When does the tail ln(r)/r⁶ outside a hard core first bind in the s wave? Pointwise and averaged bounds

Take H = −∇² − g v(r) (ħ = 1, mass ½) in the continuum in three dimensions, with v(r) = ln(r)/r⁶ outside a hard core at r = 1, where the wavefunction vanishes. Bound states with ℓ = 0 appear at g = g₁, g₂, …. Write the radial function at zero energy as f/r, and bound g₁ by iterating from f₀ = 1 − 1/r. Compare the start 1 − 1/r², and the case of ℓ = 1.

Bounds are rounded outwards (lower ones down, upper ones up), and Temple's parameter ρ is rounded down. Errors and gaps come from the printed numbers.

Let h = Gf be the bounded solution of −h″ = v f with h(1) = 0. G has a positive kernel and eigenvalues 1/gⱼ, so g₁ lies between the extremes of f/Gf for any positive f (Collatz–Wielandt). Put fₙ₊₁ = Gfₙ.

v f₀ = ln(r)/r⁶ − ln(r)/r⁷
f₁ = 37/3600 − 9/(400r⁴) − ln(r)/(20r⁴) + 11/(900r⁵) + ln(r)/(30r⁵)
f₀/f₁ has an interior minimum just above 63.2 at r ≈ 1.7, and has its maximum 1/(37/3600) = 3600/37 ≈ 97.297 at r = ∞.
v f₁ = 37 ln(r)/(3600r⁶) − 9 ln(r)/(400r¹⁰) − ln²(r)/(20r¹⁰) + 11 ln(r)/(900r¹¹) + ln²(r)/(30r¹¹)
f₂ = 106921/699840000 − 37/(160000r⁴) − 37 ln(r)/(72000r⁴) + 1231/(9331200r⁸) + 83 ln(r)/(129600r⁸) + ln²(r)/(1440r⁸) − 1169/(21870000r⁹) − 71 ln(r)/(243000r⁹) − ln²(r)/(2700r⁹)
f₁/f₂ has an interior minimum just above 65.52 at r ≈ 1.6, and has its maximum (37/3600)/(106921/699840000) = 7192800/106921 ≈ 67.272 at r = ∞. Then f₃ is found in the same way, but not written out.

G is symmetric, so aᵢ₊ⱼ = ∫₁^∞ v fᵢ fⱼ dr depends only on i + j, and each aₖ/aₖ₊₁ is a Rayleigh quotient above g₁.
a₀ = 1/25 − 1/18 + 1/49 = 107/22050 ≈ 0.004852608
a₁ = 37/90000 − 37/129600 − 1/3600 − 1/7290 + 1/2880 + 1/6000 − 1/9900 − 1/19965 = 712747/9702990000 ≈ 0.00007345643, a₀/a₁ ≈ 66.06103
a₂ ≈ 1.11505527×10⁻⁶, a₁/a₂ ≈ 65.87694
a₃ ≈ 1.69310393×10⁻⁸, a₂/a₃ ≈ 65.85864
a₄ ≈ 2.57090437×10⁻¹⁰, a₃/a₄ ≈ 65.85636

Temple's inequality needs a number ρ ≤ g₂. Here Tr G = ∫₁^∞ r v (1 − 1/r) dr = 9/400 = 0.0225, so g₁ ≤ a₁/a₂ ≤ 65.88 gives g₂ ≥ 1/(9/400 − 1/65.88) ≥ 136. With ρ = 136, g₁ ≥ (ρaₖ₊₁ − aₖ)/(ρaₖ₊₂ − aₖ₊₁) if the numerator is positive, and k = 0 gives about 0.00513747/0.0000781911. The row for fₙ gives the extremes of fₙ₋₁/fₙ, and then Temple's lower and Rayleigh's upper bound from the unrounded moments up to a₂ₙ, each pair with its relative gap.

iterate | least ratio | greatest | gap/g₁ | Temple | Rayleigh | gap/g₁
f₁ | 63.2 | 97.3 | 52% | 65.70 | 65.877 | 0.27%
f₂ | 65.52 | 67.3 | 2.7% | 65.8542 | 65.85636 | 0.0033%
f₃ | 65.790 | 66.03 | 0.36% | 65.855889 | 65.855947 | 0.000088%

A validated node count gives 65.8559325 < g₁ < 65.8559326, and g₂ ≈ 327.1. Measured from the middle of that interval, the last step divided the least ratio's error by 5.1 and Rayleigh's by 30. Knowing g₂ ≥ 327 would raise Temple's bound at f₂ to 65.85577, and cut its error from 0.0026% to 0.00025%.

Starting instead from f₀ = 1 − 1/r²:
v f₀ = ln(r)/r⁶ − ln(r)/r⁸
f₁ = 2669/176400 − 9/(400r⁴) − ln(r)/(20r⁴) + 13/(1764r⁶) + ln(r)/(42r⁶)
f₀/f₁ has an interior minimum just above 62.2 at r ≈ 2.5, and has its maximum, from the slopes, 2/(24/1225) = 1225/12 ≈ 102.08 at r = 1. Then f₂ is found in the same way, but not written out.
a₀ = 1/25 − 2/49 + 1/81 = 1144/99225 ≈ 0.01152935
a₁ ≈ 0.00017396298, a₀/a₁ ≈ 66.27475
a₂ ≈ 2.6388367×10⁻⁶, a₁/a₂ ≈ 65.92412
So a₁/a₂ gives g₁ ≤ 65.925, an error of 0.10% instead of 0.032%, and f₁/f₂ lies between 64.89 and 68.3, a gap of 5.2% instead of 2.7%.

For ℓ = 1, the radial function is f/r², −h″ + 2h′/r = v f with h(1) = 0, and aᵢ₊ⱼ = ∫₁^∞ v fᵢ fⱼ dr/r². From f₀ = 1 − 1/r:
v f₀ = ln(r)/r⁶ − ln(r)/r⁷
f₁ = 463/78400 − 11/(784r⁴) − ln(r)/(28r⁴) + 13/(1600r⁵) + ln(r)/(40r⁵)
f₀/f₁ has an interior minimum just above 116.9 at r ≈ 2.0, and has its maximum, from the slopes, 1/(15/3136) = 3136/15 ≈ 209.07 at r = 1. Then f₂ is found in the same way, but not written out.
a₀ = 1/49 − 1/32 + 1/81 = 191/127008 ≈ 0.001503842
a₁ ≈ 0.000011921044, a₀/a₁ ≈ 126.1502
a₂ ≈ 9.5187833×10⁻⁸, a₁/a₂ ≈ 125.2371
a₃ ≈ 7.6111928×10⁻¹⁰, a₂/a₃ ≈ 125.0630
a₄ ≈ 6.0878237×10⁻¹², a₃/a₄ ≈ 125.0232
Tr G = 11/784 ≈ 0.014031 and g₁ ≤ a₁/a₂ ≤ 125.3 allow ρ = 165. Temple's quotient at f₂ is about (3.03968×10⁻⁸)/(2.43372×10⁻¹⁰), so the moments give 124.89 ≤ g₁ ≤ 125.024, while f₁/f₂ lies between 122.6 and 132.0. These gaps are 0.11% and 7.5% of the node count's g₁ ≈ 125.0.